26 particles with the Gaussian core exp(−2r²) in a periodic 2D cell

26 identical classical particles lie in a periodic cell of area 26, which is a square. They and their images interact by v(r) = exp(−2r²). Enclose e₀, the least value of the energy per particle e.

Bounds, including those on the frustration, are rounded outwards (lower ones down, upper ones up). Gaps come from the printed bounds.

The edges are 5.099, 5.099, and the wave exp(2πik·x) with indices (n₁ n₂) has k² = q/26, where q = n₁² + n₂². Take Ewald's split v = s + w with w = v and s = 0, as this Gaussian is wide, and let a hat denote the Fourier transform. Then e = b + ½ Σ s(r) + ½ Σ m ŵ(k). The first sum is over a particle's partners and images, averaged over particles, and the second over k ≠ 0, with m = |Σ exp(2πik·x)|²/676. The constant is b = [ŵ(0) − w(0)]/2 = 0.285398. Both sums are nonnegative, so e₀ ≥ 0.2853.

A Bravais lattice fits if its reciprocal basis has integer indices with determinant ±26. The best found are:
basis | q | first three r (partners) | ½ Σ m ŵ | e, at most
(3 4) (5 −2) | 25, 29 | 0.981 (2), 1.056 (2), 1.24 (2) | 0.02085 | 0.30625
(1 5) (5 −1) | 26, 26 | 1 (4), 1.414 (4), 2 (4) | 0.02276 | 0.30816
(4 −2) (1 6) | 20, 37 | 0.877 (2), 1.193 (2), 1.256 (2) | 0.03734 | 0.3228
(4 2) (3 −5) | 20, 34 | 0.877 (2), 1.144 (2), 1.387 (2) | 0.0379 | 0.3233
The best of 304 numerical descents is lower by 0.00052. A particle's nearest partners average 1.08 at 0.96–0.98, 0.31 at 1.00, 0.15 at 1.02, 0.62 at 1.03–1.04, 2.77 at 1.06–1.14 and 0.15 at 1.19, and its verified energy gives e₀ ≤ 0.30573.

Following Delsarte and Yudin, move a function g(x) = Σ g_k cos(2πk·x)/26 from the first sum to the second. Both stay nonnegative if g lies below s summed over images and g_k ≥ −ŵ(k), and the bound rises by [g₀ − g(0)]/2. Linear programs find g, and Taylor bounds on boxes prove the inequality. Gaps are relative to the 0.0203 between b and the upper bound. Unused waves have g_k = 0, so their ½ Σ m ŵ is dropped, which is listed for the best trial on the same scale. The relaxed (dual) optimum can give an unused wave an impossible m ≤ −0.002, and the first with k² < 5.5 is named.
q up to | waves | lower bound | gap | dropped | violated | seconds
8 | 24 | no gain | – | 99% | m(7 7) = −0.020 | 0.04
17 | 56 | no gain | – | 97% | m(11 0) = −0.011 | 0.05
29 | 96 | 0.2938 | 59% | 10% | m(6 2) = −0.26 | 0.2
58 | 184 | 0.30198 | 18% | under 0.1% | m(6 5) = −0.17 | 0.2
85 | 276 | 0.30247 | 16% | under 0.1% | m(8 5) = −0.060 | 0.3
130 | 420 | 0.30249 | 16% | under 0.1% | m(10 6) = −0.13 | 0.4
So 0.30249 ≤ e₀ ≤ 0.30573.

Some waves of the best certificate, with m averaged over those related by symmetry (uncertified; 0 means zero within the solvers' tolerance):
indices | number | q | k | ŵ | ŵ + g_k | m, relaxed | m, trial
(1 0) | 4 | 1 | 0.196 | 1.30 | 1.16 | 0 | 5×10⁻⁵
(1 1) | 4 | 2 | 0.277 | 1.07 | 0.951 | 0 | 3×10⁻⁶
(2 0) | 4 | 4 | 0.392 | 0.735 | 0.631 | 0 | 5×10⁻⁷
(3 1) | 8 | 10 | 0.620 | 0.235 | 0.173 | 0 | 0.00046
(3 2) | 8 | 13 | 0.707 | 0.133 | 0.0859 | 0 | 8×10⁻⁶
(4 0) | 4 | 16 | 0.784 | 0.0754 | 0.0393 | 0 | 2×10⁻⁵
(4 1) | 8 | 17 | 0.809 | 0.0623 | 0.0303 | 0 | 0.0001
(3 3) | 4 | 18 | 0.832 | 0.0516 | 0.0219 | 0 | 0.0002
(4 2) | 8 | 20 | 0.877 | 0.0353 | 0.0115 | 0 | 0.0027
(4 3) | 8 | 25 | 0.981 | 0.0137 | 0.00038 | 0 | 0.080
(5 0) | 4 | 25 | 0.981 | 0.0137 | 1.7×10⁻⁵ | 0 | 0.18
(5 1) | 8 | 26 | 1.000 | 0.0113 | 0 | 0.13 | 0.029
(5 2) | 8 | 29 | 1.056 | 0.00639 | 0 | 0.28 | 0.25
(4 4) | 4 | 32 | 1.109 | 0.00362 | 0 | 0.37 | 0.081
(5 3) | 8 | 34 | 1.144 | 0.00247 | 0 | 0.051 | 0.093
(6 0) | 4 | 36 | 1.177 | 0.00169 | 0 | 0.068 | 0.0066
(6 1) | 8 | 37 | 1.193 | 0.00140 | 0 | 0.082 | 0.048
(6 2) | 8 | 40 | 1.240 | 0.000792 | 0.0010 | 0 | 0.075
(5 4) | 8 | 41 | 1.256 | 0.000655 | 0.00088 | 0 | 0.0014
(6 3) | 8 | 45 | 1.316 | 0.000307 | 0.0016 | 0 | 0.034
Over all waves, and from unrounded values, the trial's ½ Σ (ŵ + g_k) m is 55% of the gap, with 10% from (3 1), and its pairs' s − g is the rest.

The infinite triangular crystal has e = 0.301194. This cell provably frustrates it, by between 0.0012 and 0.0046 per particle.